Bound states of a network with six attractive vertices and four leads

The wires are AB, BE, DL, EI, HJ, HK, JL of length 1; BD, EM, GI of length 2; AC, DE, DG, EF, FH, KM of length 3. Half-infinite leads start at C (three of them) and D. A continuous ψ has the energy ∫ψ′² + Σαψ(vertex)², with α = −1 at B, F and J; α = −1/2 at G, I and L; α = 0 at C and H; α = 1 at A, D and E; α = 3 at K and M. Count the levels λ = −κ² below the continuum, and bound them.

Bounds on λ and κ are rounded outwards (lower ones down, upper ones up), and for the supersolution κ coth κℓ is rounded down and κ/sinh κℓ up. Percentages and factors come from the printed bounds, and are rounded up.

For given vertex values, named after the vertices, the least energy is approached with ψ linear on the wires and nearly constant on the leads:

7A²/3 + 3B²/2 + C²/3 + 19D²/6 + 25E²/6 − F²/3 + G²/3 + 7H²/3 + I² + J² + 13K²/3 + 3L²/2 + 23M²/6 − 2AB − 2AC/3 − BD − 2BE − 2DE/3 − 2DG/3 − 2DL − 2EF/3 − 2EI − EM − 2FH/3 − GI − 2HJ − 2HK − 2JL − 2KM/3
= (1/3)(C − A)² + 2(A − B/2)² + (B − D/2 − E)² − (1/3)(F + E + H)² + (1/3)(G − D − 3I/2)² + (1/4)(I − 2D − 4E)² + (19/12)(D − 34E/19 − 12L/19)² + (J − H − L)² + (13/3)(K − 3H/13 − M/13)² − (5/38)(L + 68E/5 + 38H/5)² + (563/30)(E + 418H/563 − 15M/563)² − (9580/7319)(H − 1077M/4790)² + (9246/2395)M².

With three negative squares, there are exactly three negative levels.

Cutting every wire at its midpoint lowers all levels, and forcing ψ = 0 at a vertex's neighbours raises the lowest. Either way, each attractive vertex is left at the centre of a star, whose κ solves one equation.

vertex | cut star | pinned star
B | κ[2 tanh(κ/2) + tanh(κ)] = 1, κ ≤ 0.745 | unbound: Σ1/ℓ = 5/2 ≥ 1
F | κ[2 tanh(3κ/2)] = 1, κ ≤ 0.661 | κ[2 coth(3κ)] = 1, κ ≥ 0.429
G | κ[tanh(κ) + tanh(3κ/2)] = 1/2, κ ≤ 0.475 | unbound: Σ1/ℓ = 5/6 ≥ 1/2
I | κ[tanh(κ/2) + tanh(κ)] = 1/2, κ ≤ 0.602 | unbound: Σ1/ℓ = 3/2 ≥ 1/2
J | κ[2 tanh(κ/2)] = 1, κ ≤ 1.044 | unbound: Σ1/ℓ = 2 ≥ 1
L | κ[2 tanh(κ/2)] = 1/2, κ ≤ 0.723 | unbound: Σ1/ℓ = 2 ≥ 1/2

So −1.09 ≤ λ₁ ≤ −0.184.

For given vertex values, the least energy plus κ²∫ψ² is a quadratic form. Its matrix Q has the diagonal α + κ×(leads) + Σκ coth κℓ and the off-diagonals −κ/sinh κℓ. At κ = 0.51, (κ coth κℓ, κ/sinh κℓ) is (1.085, 0.958) for ℓ = 1; (0.662, 0.423) for ℓ = 2; (0.560, 0.232) for ℓ = 3. Rounded down and applied to (3, 7, 1, 8, 6, 50, 7, 19, 7, 37, 4, 26, 1), Q gives

A: 2.645×3 − 0.958×7 − 0.232×1 = 0.997
B: 1.832×7 − 0.958×(3 + 6) − 0.423×8 = 0.818
C: 2.090×1 − 0.232×3 = 1.394
D: 4.377×8 − 0.423×7 − 0.232×(6 + 7) − 0.958×26 = 4.131
E: 4.952×6 − 0.958×(7 + 7) − 0.232×(8 + 50) − 0.423×1 = 2.421
F: 0.120×50 − 0.232×(6 + 19) = 0.2
G: 0.722×7 − 0.232×8 − 0.423×7 = 0.237
H: 2.730×19 − 0.232×50 − 0.958×(37 + 4) = 0.992
I: 1.247×7 − 0.958×6 − 0.423×7 = 0.02
J: 1.170×37 − 0.958×(19 + 26) = 0.18
K: 4.645×4 − 0.958×19 − 0.232×1 = 0.146
L: 1.670×26 − 0.958×(8 + 37) = 0.31
M: 4.222×1 − 0.423×6 − 0.232×4 = 0.756

Such a positive vector with no negative row (a supersolution) makes Q positive semidefinite, so λ₁ ≥ −0.2601. In general Q has one negative pivot for each level below −κ². Take the pivots from A to M.

At κ = 0.499 they are 2.63, 1.47, 2.02, 4.22, 4.23, 0.090, 0.694, 2.10, 0.709, 0.719, 3.92, 0.016, 3.17, and at 0.498 the negative one is M's −1.8, so −0.24901 ≤ λ₁ ≤ −0.24800.
At κ = 0.335 they are 2.48, 1.26, 1.40, 3.65, 3.64, −0.145, 0.489, 3.07, 0.414, 0.754, 4.02, 0.0023, 3.56, and at 0.334 the negative ones are F's −0.15 and L's −0.00094, so −0.11223 ≤ λ₂ ≤ −0.11155.
At κ = 0.153 they are 2.36, 1.11, 0.755, 3.17, 3.14, −0.320, 0.337, 2.70, −0.050, 0.684, 3.87, 0.040, 0.103, and at 0.152 the negative ones are F's −0.32, I's −0.052 and M's −2.6, so −0.02341 ≤ λ₃ ≤ −0.02310.

Against those upper bounds, κ² of the deepest cut stars overstates the binding energies by at most a factor of 4.4, a factor of 5.0 and a factor of 23, and the supersolution, with κ set just above the numerical ground state's, overstates the first by at most 4.9%.